Bazley's bounds for two particles on a 4-sphere, with Rydberg-dressed repulsion

Two spin-½ fermions on the surface of a 4-sphere in ℝ⁵ have H = −½(∇₁² + ∇₂²) + V, with V = 3/(1 + r⁶) along the chord r, for unit radius. E is the lowest level of symmetry ¹S, whose states are functions of r alone.

Bounds are rounded outwards (lower ones down, upper ones up). Gaps come from the printed numbers.

Write the state as f(r) times the free state with orbital momenta 0 and 0. On f, H = K + V, and means ⟨…⟩ have the weight r³(4 − r²) on [0, 2]. Here Krᵏ = ¼k(k + 6) rᵏ − k(k + 2) rᵏ⁻², so Kr² = −8 + 4r². ⟨Krᵏ⟩ = 0 gives ⟨r²⟩ = 2, ⟨r⁴⟩ = 24/5, ⟨r⁶⟩ = 64/5, ⟨r⁸⟩ = 256/7 and ⟨r¹⁰⟩ = 768/7.

K has eigenfunctions f₀ = 1 and f₁ = 1 − (1/2)r², at 0 and 4, and ⟨f₁²⟩ = ⟨1 − r² + (1/4)r⁴⟩ = 1 − 2 + 6/5 = 1/5. If P projects on the first n, Schwarz's inequality gives Bazley's V ≥ P(PV⁻¹P)⁻¹P. K plus this smaller operator is an n × n matrix with all other levels untouched, so its levels are lower bounds. V⁻¹ = (1 + r⁶)/3 needs
⟨f₀|1 + r⁶|f₀⟩ = ⟨1 + r⁶⟩ = 1 + 64/5 = 69/5
⟨f₀|1 + r⁶|f₁⟩ = ⟨1 − (1/2)r² + r⁶ − (1/2)r⁸⟩ = 1 − 1 + 64/5 − 128/7 = −192/35
⟨f₁|1 + r⁶|f₁⟩ = ⟨1 − r² + (1/4)r⁴ + r⁶ − r⁸ + (1/4)r¹⁰⟩ = 27/7.
Normalized, V⁻¹ ≈ [[4.600, −4.089], [−4.089, 6.429]], which is inverted before rounding.
n = 1 gives the level 3/(69/5) ≈ 0.217 < 4, so E ≥ 0.217.
For n = 2, inverting and adding K gives [[0.5002, 0.3181], [0.3181, 4.3579]], with lowest eigenvalue 2.42905 − √(1.92885² + 0.3181²) ≈ 0.474 < 10, so E ≥ 0.474.

Rayleigh–Ritz in the same functions gives upper bounds. Here are the bounds on E, with gaps relative to V's shift of this level, about 0.581.
n | lower | upper | gap
1 | 0.217 | 0.689 | 81%
2 | 0.474 | 0.587 | 19%
4 | 0.5775 | 0.5812 | 0.64%
8 | 0.580869 | 0.580939 | 0.012%
16 | 0.580937056 | 0.580937073 | 2.9×10⁻⁶%
32 | 0.58093707265 | 0.58093707266 | 1.7×10⁻⁹%
Altogether 0.58093707265 ≤ E ≤ 0.58093707266.